Two-photon Rabi model with a Kerr term: can a converged truncation be trusted?

A doublet (σz = ±1, σ₊ = σ₋† = |↑⟩⟨↓|) couples to an untruncated oscillator a. In units of a's quantum,
H = a†a + 6σz + 0.001a†²a² + 0.48(a² + a†²)(σ₊ + σ₋).
Among the states that H connects to |0,↓⟩ (no quanta), the lowest level seems to settle when a few are kept. Is that plateau the sector's ground energy?

Bounds are rounded outwards (lower ones down, upper ones up). Gaps and percentages come from the printed numbers, and the percentage for the plateau is rounded up.

a²σ₊ annihilates |0,↓⟩, and a†²σ₊ and a†²σ₋ alternately generate |0,↓⟩, |2,↑⟩, |4,↓⟩, |6,↑⟩, |8,↓⟩, …. In this chain d(n) = ⟨n|H|n⟩ and β(n) = ⟨n−1|H|n⟩², counting sites from 0.
|4j,↓⟩: d(2j) = 4j − 6 + 0.001(4j)(4j−1) = 0.016j² + 3.996j − 6, β(2j) = 0.2304(4j)(4j−1).
|4j+2,↑⟩: d(2j+1) = (4j+2) + 6 + 0.001(4j+2)(4j+1) = 0.016j² + 4.012j + 8.002, β(2j+1) = 0.2304(4j+2)(4j+1).
Thus d = −6, 8.002, −1.988, 12.03, 2.056, 16.09, 6.132, 20.182, … and β = 0, 0.4608, 2.7648, 6.912, 12.9024, 20.736, 30.4128, 41.9328, ….

Cut after sites 1, 2, 3, 4, 6 and 8, the chain gives the upper bounds −6.03283259, −6.03450844, −6.03469325, −6.03471333, −6.03471673 and −6.03471682.

Further along, a flat wave of alternating sign has about this energy:
n | (d(n) + d(n+1))/2 | β(n+1) | β(n+2) | mean d minus both √β
2 | 5.021 | 6.912 | 12.9024 | −1.20
4 | 9.073 | 20.736 | 30.4128 | −0.995
10 | 21.421 | 106.4448 | 127.1808 | −0.174
20 | 42.641 | 396.7488 | 435.9168 | 1.84
40 | 87.481 | 1530.3168 | 1606.3488 | 8.28
100 | 241.201 | 9354.7008 | 9541.3248 | 46.8
200 | 561.401 | 37140.9408 | 37511.8848 | 175
400 | 1441.801 | 148009.4208 | 148749.0048 | 671

For any weight q > 0, a link can lower the energy by at most qψ(n)² + (β/q)ψ(n−1)², by a completed square. So H ≥ diag R, with R(n) = d(n) − q(n) − β(n+1)/q(n+1) and q(0) = 0. The weights q(2j) = 0.75(4j) and q(2j+1) = 0.9(4j+2) give
R(2j) = 0.016j² + 3.996j − 6 − 0.75(4j) − 0.256(4j+1) = 0.016j² − 0.028j − 6.256,
R(2j+1) = 0.016j² + 4.012j + 8.002 − 0.9(4j+2) − 0.3072(4j+3) = 0.016j² − 0.8168j + 5.2804.
So the lowest energy is E ≥ R(2) = −6.268.

Now keep up to 7 sites exact. For the tail, q(2j) = 0.64(4j) and q(2j+1) = 0.8(4j+2) give
R(2j) = 0.016j² + 3.996j − 6 − 0.64(4j) − 0.288(4j+1) = 0.016j² + 0.284j − 6.288,
R(2j+1) = 0.016j² + 4.012j + 8.002 − 0.8(4j+2) − 0.36(4j+3) = 0.016j² − 0.628j + 5.322.
Beyond site 6, R(n) ≥ R(8) = −4.896 ≥ x = −6.03473, so there the pivots of H − x, eliminated inwards by p(n) = d(n) − x − β(n+1)/p(n+1), are at least q(n). From q(7) = 11.2, rounding down:
p(6): 12.16673 − 41.9328/11.2 → 8.42273
p(5): 22.12473 − 30.4128/8.42273 → 18.51392
p(4): 8.09073 − 20.736/18.51392 → 6.9707
p(3): 18.06473 − 12.9024/6.9707 → 16.21378
p(2): 4.04673 − 6.912/16.21378 → 3.62042
p(1): 14.03673 − 2.7648/3.62042 → 13.27306
p(0): 0.03473 − 0.4608/13.27306 → 0.00001
All are positive, so E ≥ −6.03473. Each row below is a separate certificate, whose pivots keep more digits than the worked ones. With S = d(0) − E ≈ 0.0347:
last site kept | lower (pivots) | upper (chain cut there) | gap/S | time
1 | −6.0356 | −6.0328 | 0.081 | 3 ms
2 | −6.0356 | −6.0345 | 0.032 | 3 ms
3 | −6.034728 | −6.034693 | 0.0010 | 3 ms
4 | −6.034725 | −6.034713 | 3.5e-4 | 4 ms
5 | −6.03471706 | −6.03471628 | 2.2e-5 | 4 ms
6 | −6.03471698 | −6.03471673 | 7.2e-6 | 4 ms

So the plateau is the lowest level, to within 0.0005% of S. The last trial state peaks on site 0, |0,↓⟩, with ⟨a†a⟩ ≈ 0.00753 and ⟨σz⟩ ≈ −0.995 (uncertified). The first bound is short by 672% of S.